Testing second-order perturbation theory for a quadratic-plus-quartic potential in five dimensions

(a) A particle in five dimensions has H = −∇² + V with V = r⁴ + 9r² (ħ²/2m = 1). E₀ is its lowest energy. Let C be the energy through second order in P = r⁴. First order is too high and the second-order term is negative, which suggests E₀ ≥ C. Prove or refute this.
(b) E₀ is its lowest energy with angular momentum ℓ = 3. The rest is as in (a).

Bounds are rounded outwards (lower ones down, upper ones up), and in the proof C is rounded towards E₀. Gaps and percentages come from the rounded numbers as printed.

(a) The ground state has no node, so work among radial states. Here ∇²ψ = ψ″ + 4ψ′/r, with weight r⁴.

Without P the state is φ = e^(−3r²/2), at energy 15. Averaging over the normalized φ², ⟨rⁿ⁺²⟩/⟨rⁿ⟩ = (n + 5)/6, so ⟨r²⟩ = 5/6, ⟨r⁴⟩ = 35/36, ⟨r⁶⟩ = 35/24 and ⟨r⁸⟩ = 385/144. Then the first order is ⟨r⁴⟩ = 35/36. The correction gφ solves −∇²g + 6rg′ = 35/36 − r⁴, and matching powers gives g = −r⁴/24 − 7r²/72. The second order is
  ⟨g(P − 35/36)⟩ = ⟨−r⁸/24 − 7r⁶/72 + 35r⁴/864 + 245r²/2592⟩ = −385/3456 − 245/1728 + 1225/31104 + 1225/15552 = −175/1296
so C = 15 + 35/36 − 175/1296 = 20525/1296 < 15.8372.

Let E₁ be the next level in this sector. The harmonic potential V₀ = 49r²/4 has levels eₙ = (7/2)(4n + 5). Since
  V − V₀ + 8/3 = r⁴ − 13r²/4 + 8/3 = (r² − 13/8)² + 5/192 ≥ 0
min–max gives E₁ ≥ 63/2 − 8/3 = 173/6. If E₁ ≥ ρ, then (H − E₀)(H − ρ) ≥ 0, so a state of mean energy η < ρ and variance σ² gives Temple's bounds η − σ²/(ρ − η) ≤ E₀ ≤ η.

For ψ = φ = e^(−5r²/3), (H − 50/3)ψ = (r⁴ − 19r²/9)φ. Averaging over the normalized φ², ⟨rⁿ⁺²⟩/⟨rⁿ⟩ = 3(n + 5)/20, so ⟨r²⟩ = 3/4, ⟨r⁴⟩ = 63/80, ⟨r⁶⟩ = 1701/1600 and ⟨r⁸⟩ = 56133/32000. Then
  (ψ, (H − 50/3)ψ) = ⟨r⁴ − 19r²/9⟩ = 63/80 − 19/12 = −191/240
  ‖(H − 50/3)ψ‖² = ⟨r⁸ − 38r⁶/9 + 361r⁴/81⟩ = 56133/32000 − 3591/800 + 2527/720 = 223237/288000
so η = 50/3 − 191/240 = 3809/240 and σ² = 223237/288000 − (191/240)² = 319/2250. Thus E₀ ≥ 3809/240 − (319/2250)/(173/6 − 3809/240) > 15.8598. That exceeds C, so the claim is true here.

So 15.8598 ≤ E₀ ≤ 15.8709, a gap of 0.070% of the zero-point energy. Numerically (uncertified) E₀ ≈ 15.86589. On the same scale the lower bound misses it by 0.038%, and the upper by 0.032%. C ≈ 15.83719 lies below the numerical E₀ by 0.18% of that scale.

(b) Writing ψ = r³Yf(r), with Y a spherical harmonic, makes f a radial function in 11 dimensions, with ∇²f = f″ + 10f′/r and weight r¹⁰.

Without P the state is φ = e^(−3r²/2), at energy 33. Averaging over the normalized φ², ⟨rⁿ⁺²⟩/⟨rⁿ⟩ = (n + 11)/6, so ⟨r²⟩ = 11/6, ⟨r⁴⟩ = 143/36, ⟨r⁶⟩ = 715/72 and ⟨r⁸⟩ = 12155/432. Then the first order is ⟨r⁴⟩ = 143/36. The correction gφ solves −∇²g + 6rg′ = 143/36 − r⁴, and matching powers gives g = −r⁴/24 − 13r²/72. The second order is
  ⟨g(P − 143/36)⟩ = ⟨−r⁸/24 − 13r⁶/72 + 143r⁴/864 + 1859r²/2592⟩ = −12155/10368 − 9295/5184 + 20449/31104 + 20449/15552 = −143/144
so C = 33 + 143/36 − 143/144 = 1727/48 < 35.9792.

For real W(r), integrating ‖f′ + Wf‖² by parts gives H = A†A + U, with A = d/dr + W and U = V + div W − W², where div W = W′ + 10W/r (it is enough to treat f that vanish near r = 0). As A†A ≥ 0, E₀ ≥ inf U, and a number lies under U if the difference can be written with no negative term. With W = br² + ar, U = (1 − b²)r⁴ − 2abr³ + (9 − a²)r² + 12br + 11a, and inf U is largest near a = 3.28 and b = 0.185. For W = r²/6 + 33r/10,
  div W = 2r + 363/10 and W² = r⁴/36 + 11r³/10 + 1089r²/100
  U = 35r⁴/36 − 11r³/10 − 189r²/100 + 2r + 363/10
  U − 721/20 = 35r⁴/36 − 11r³/10 − 189r²/100 + 2r + 1/4 = r(r − 13/10)²(35r/36 + 257/180) + (43/240)(r − 7/6)² + 23r/4500 + 53/8640 ≥ 0
so E₀ ≥ 721/20 = 36.05. That exceeds C, so the claim is true here.

Upper bound. The mean energy of any trial state is at least E₀. The state f = e^(−ar²/2) has ⟨rⁿ⁺²⟩/⟨rⁿ⟩ = (n + 11)/(2a), and kinetic energy 11a/2. So ⟨H⟩ = 11a/2 + 143/(4a²) + 99/(2a), which has a minimum near a = 3.56, and a = 7/2 gives E₀ ≤ 77/4 + 143/49 + 99/7 = 7117/196 < 36.3113.

A more flexible state does better. Take f = (1 + 2r²/5)φ with φ = e^(−2r²), so that f′/φ = −8r³/5 − 16r/5. Averaging over the normalized φ², ⟨rⁿ⁺²⟩/⟨rⁿ⟩ = (n + 11)/8, so ⟨r²⟩ = 11/8, ⟨r⁴⟩ = 143/64, ⟨r⁶⟩ = 2145/512 and ⟨r⁸⟩ = 36465/4096. Then
  norm = ⟨4r⁴/25 + 4r²/5 + 1⟩ = 143/400 + 11/10 + 1 = 983/400
  kinetic = ⟨64r⁶/25 + 256r⁴/25 + 256r²/25⟩ = 429/40 + 572/25 + 352/25 = 9537/200
  potential = ⟨4r⁸/25 + 56r⁶/25 + 41r⁴/5 + 9r²⟩ = 7293/5120 + 3003/320 + 5863/320 + 99/8 = 212509/5120
and E₀ ≤ (9537/200 + 212509/5120)/(983/400) < 36.2933.

So 36.0500 ≤ E₀ ≤ 36.2933, a gap of 0.67% of the height above the bottom of the well. Numerically (uncertified) E₀ ≈ 36.29098. On the same scale the lower bound misses it by 0.66%, and the upper bounds 36.3113 and 36.2933 by 0.056% and 0.0064%. C ≈ 35.97917 lies below the numerical E₀ by 0.86% of that scale.